Temple's bound for an excited level of Li₂H₂⁷⁺ as a piece of the body-centred cubic lattice

Nuclei 1–4, of charges 1, 3, 3, 1, are fixed at (0,0,0), (0,0,2), (1,1,1) and (1,1,3), in units of 1.5/√3. An electron in ℝ³, at distances r₁, …, r₄ from them, has H = −½Δ − 1/r₁ − 3/r₂ − 3/r₃ − 1/r₄ in atomic units. We enclose the lowest level E that transforms like z under C₂h, about the centroid, from a trial function's mean ⟨H⟩ and variance σ².

Bounds are rounded outwards (lower ones down, upper ones up), and gaps come from the printed numbers. Each basis's ⟨H⟩ and Eckart's numerator are rounded up, and ρ and Eckart's denominator down.

The point group C₂h makes the sites within {1,4} and {2,3} equivalent. The distances, which the sums use unrounded, are
site | to 1 | to 2 | to 3 | to 4 | others' charge/distance, summed
1 | 0 | 1.73 | 1.5 | 2.87 | 4.08
2 | 1.73 | 0 | 1.5 | 1.5 | 3.24

All trial functions below have E's symmetry. If ρ is at most the next level of that symmetry, then ⟨(H−E)(H−ρ)⟩ ≥ 0, so E ≥ ⟨H⟩ − σ²/(ρ − ⟨H⟩) once ⟨H⟩ < ρ. Birman–Schwinger with N Sturmian shells on each of the 4 sites and a bounded tail certifies these floors under the first three such levels:
N | lowest | second | third | time
2 | −10.9 | −5.79 | −5.05 | 40 ms
4 | −8.18 | −4.72 | −3.53 | 30 ms
6 | −7.69 | −4.66 | −3.24 | 60 ms
8 | −7.55 | −4.66 | −3.16 | 0.2 s
12 | −7.47 | −4.65 | −3.12 | 1.5 s
15 | −7.445 | −4.646 | −3.107 | 7.8 s
So take ρ = −4.65.

As a first trial function u, add up
3e^(−rᵢ²) + 10e^(−5rᵢ²) + 7e^(−30rᵢ²) for i = 2, and its negative for i = 3.
With T = −½Δ and V = T − H, normalized u has ⟨T⟩ = 5.45, ⟨V⟩ = 12.79, ‖Tu‖² = 92.1, 2⟨Tu,Vu⟩ = 262.9 and ⟨V²⟩ = 246.4. So ⟨H⟩ is in [−7.35, −7.34] and σ² = ‖Hu‖² − ⟨H⟩² ≈ 92.1 − 262.9 + 246.4 − 53.9, from unrounded integrals, is at most 21.8, which gives E ≥ −7.35 − 21.8/2.69 ≥ −15.5.

Now give each site Gaussians with exponents 0.1×2.5ʲ, j = 0–32 for s, 0–16 for p, 0–7 for d and 2–5 for f, and keep their combinations of that symmetry; the interval integrals take 11 s. Temple uses the Ritz vector, and Lehmann's bound is Temple's maximized over the basis, which grows in j or in angular momentum, whichever gives the smaller σ². The split is the percentage of σ² within 0.04 of a site, from 0.04 to 0.4, and beyond 0.4 (uncertified).
basis | size | ⟨H⟩ | σ² ≤ | split | Temple | Lehmann | its gap/(−E)
s, j≤4 | 10 | −7.006 | 25.2 | 42/52/6 | −17.71 | −14.24 | 98%
s, j≤7 | 16 | −7.398 | 16.3 | 88/11/1 | −13.33 | −11.38 | 54%
s, j≤11 | 24 | −7.409 | 3.25 | 97/1/2 | −8.59 | −8.44 | 14%
s, j≤16 | 34 | −7.410 | 0.397 | 83/3/14 | −7.56 | −7.55 | 1.9%
s, j≤21 | 44 | −7.4100 | 0.101 | 34/13/53 | −7.447 | −7.446 | 0.49%
sp, j≤21 | 112 | −7.4188 | 0.0372 | 90/1/9 | −7.433 | −7.432 | 0.18%
sp, j≤26 | 122 | −7.41880 | 0.00706 | 48/4/48 | −7.4214 | −7.4213 | 0.034%
sp, j≤32 | 134 | −7.41880 | 0.00388 | 6/7/87 | −7.4203 | −7.4202 | 0.019%
spd, j≤32 | 182 | −7.419077 | 0.000936 | 25/11/64 | −7.41942 | −7.41938 | 0.0041%
spdf, j≤32 | 214 | −7.419096 | 0.000503 | 45/11/44 | −7.41928 | −7.41927 | 0.0023%
In the last row Temple's bound is 0.000503/2.77 ≈ 0.00018 under ⟨H⟩, and beats the Sturmian floor −7.445.

Raising the top exponent from 2384 to 232831 divides σ² by 8.2 and lifts Temple's bound by 1.0, while the unrounded ⟨H⟩ moves by 5×10⁻⁵. A missing cusp costs variance in proportion to (charge × ψ)² at the site. The best ψ has |ψ| = 0.025 at {1,4} and |ψ| = 2.2 at {2,3}, which, counting every site, predicts shares of <1% and 100%; within 0.04 of the sites, the row s, j≤11 has <1% and 100%.

Leaving out some of the 214 functions moves the two unrounded bounds as follows:
left out | ⟨H⟩ rises by | Lehmann falls by
j>11 | 5.0×10⁻⁵ | 0.89
exponents up to 0.25 | 4.0×10⁻⁷ | 2.2×10⁻⁶
p | 0.0026 | 0.0087
d | 0.00023 | 0.00070
f | 1.9×10⁻⁵ | 0.00011
those on {1,4} | 0.00010 | 0.00020
those on {2,3} | 1.9 | 9.0

With ρ = −5.79 from N = 2, Temple's last gap would be 0.00031 in place of 0.00018. Lehmann's method with two levels under ρ = −3.11 gives E ≥ −7.41921. Its floor for the second level of this symmetry, with the second Ritz value, puts that level in [−4.64497, −4.64451], which is [2.77412, 2.77470] above E. By Eckart's inequality, at most (⟨H⟩ − E)/(ρ − E) ≤ 0.00012/2.76 ≤ 4.4×10⁻⁵ of the last Ritz vector's squared norm lies outside the true state. Altogether −7.41921 ≤ E ≤ −7.419096.